The best shape of cluster for the Hubbard model on the body-centred cubic lattice at n = 1

Spin-½ electrons move on an infinite three-dimensional lattice. The bond vectors, in the lattice basis, are (1,0,0), (0,1,0), (0,0,1), (1,1,1). Each site has eight bonds.

  H = −Σ_bonds t T_ij + Σ_sites (U/2) q_i²,

with T_ij = Σ_σ (c†_iσ c_jσ + h.c.) and q_i = n_i − 1. Here t = 1 and U = 2. There is n = 1 electron per site, and e is the ground-state energy per site.

Which of these clusters of five sites gives the highest lower bound on e? Sites are named by position, so 100 is the site at (1,0,0).
  (a) 000 001 010 111 211
  (b) 000 001 011 012 022
  (c) 000 001 011 101 112
  (d) 000 001 010 101 111
  (e) 000 001 010 011 111

Bounds are rounded outwards (lower ones down, upper ones up), and a tiny safety margin can shift even round values. Gaps come from the printed numbers.

Averaging a ground state over the lattice's symmetries keeps its energy and gives equivalent terms equal means. So if a cluster operator h has the same total coefficient, for each type of term, as one cell of H, then e = ⟨h⟩, which is at least the lowest level λ of h over all sectors of particle number and Sᶻ. Particle–hole symmetry makes a chemical potential unnecessary. A cluster's means refer to the lowest state of h, or to a mixture if there are several. A cell has four bonds, so with the sites numbered as listed, equal weights are:
cluster | bonds | shape | weight of a bond | of a site
(a) | 12 13 14 45 | tree | 1 | 1/5
(b) | 12 23 34 45 | path | 1 | 1/5
(c) | 12 23 24 25 | star | 1 | 1/5
(d) | 12 13 15 24 45 | 4-ring, one dangling site | 4/5 | 1/5
(e) | 12 13 15 24 34 45 | three 4-rings | 2/3 | 1/5

Upper bounds come from trial states. Uncorrelated sites, filled at random so as to minimize just the on-site terms, have energy 0. A Hartree–Fock state in a doubled cell (local spins up to 0.17, hardly any net spin) gives e ≤ −1.5842. Separate rods holding 7/12 of the bonds, in matrix-product states of bond dimension 50, give e ≤ −1.1181. A gap is the distance from a lower bound to −1.5842, relative to the energy 1.5842 gained over the uncorrelated sites.

N lists the particle numbers in one optimal mixture, with uncertified probabilities.
cluster | equal weights | optimized weights | gap | N | seconds
(a) | −4.7944 | −4.1458 | 162% | 2 (0.016), 3 (0.056), 4 (0.082), 5 (0.695), 6 (0.082), 7 (0.056), 8 (0.013) | 0.2
(b) | −5.0140 | −4.8520 | 206% | 4 (0.174), 5 (0.653), 6 (0.173) | 0.1
(c) | −3.7319 | −3.5312 | 123% | 2 (0.04), 3 (0.11), 4 (0.22), 5 (0.26), 6 (0.22), 7 (0.11), 8 (0.04) | 0.1
(d) | −4.0469 | −3.6035 | 127% | 4 (0.10), 5 (0.79), 6 (0.10), others (0.01) | 0.2
(e) | −2.9678 | −2.9200 | 84% | 3 (0.01), 4 (0.09), 5 (0.80), 6 (0.09), 7 (0.01) | 0.1

Cluster (e) is best either way. Reweighting helps (a) most, by 0.6486.

The weights of (b) round to
  h = −1.33(T_12 + T_45)/2 − 2.67(T_23 + T_34)/2 − 0.02(q_1² + q_5²)/2 + 0.65(q_2² + q_4²)/2 + 0.37 q_3².
With 0, 1, 2, … electrons the lowest levels are about 1.00, −1.33, −3.45, −4.19, −4.852, −4.852, −4.852, −4.19, −3.45, −1.33, 1.00. The proved minimum gives e ≥ −4.8522. A separate certificate, not shown, has less rounded coefficients, and its own minimum over all particle numbers gives −4.8520.

The weights of (c) round to
  h = −4(T_12 + T_23 + T_24 + T_25)/4 + q_2².
The levels are about 1.00, −1.56, −3.531, −3.531, −3.531, −3.531, −3.531, −3.531, −3.531, −1.56, 1.00. The proved minimum gives e ≥ −3.5312.

For (e), h is the sum over rows of the coefficient times the average of the operators.
operators | equal share | mean at equal shares (uncertified) | optimized coefficient, rounded
q_i², total 1:
  q_1², q_4² | 2/5 | 0.33 | 1
  q_2², q_3², q_5² | 3/5 | 0.25 | 0
The terms that leave no choice add −4(T_12 + T_13 + T_15 + T_24 + T_34 + T_45)/6.
The levels are about 1.00, −0.90, −2.67, −2.920, −2.920, −2.920, −2.920, −2.920, −2.67, −0.90, 1.00. The proved minimum gives e ≥ −2.9200. Equal weights let ⟨q_1²⟩ exceed ⟨q_2²⟩ by 0.08, and the optimum brings both to about 0.32.

The gap 1.3358 of (e) splits among the terms of H by the difference of their uncertified means:
term | coefficient per site | mean in the bound | in the best trial state | part of the gap
T_ij | −4 | 0.80973 | 0.50635 | 1.214
q_i² | 1 | 0.31894 | 0.44118 | 0.122

Two shapes can share H, each adding its own λ. Pairing (e) with (a), (b), (c) or (d) gains nothing at this precision.

Result: −2.9200 ≤ e ≤ −1.5842, a gap of 84%. The lower bound comes from cluster (e), as worked above.

With U set to zero, the optimized bounds become (a) −4.6189, (b) −5.3334, (c) −4.0001, (d) −4.0001 and (e) −3.2660, so the lead is unchanged.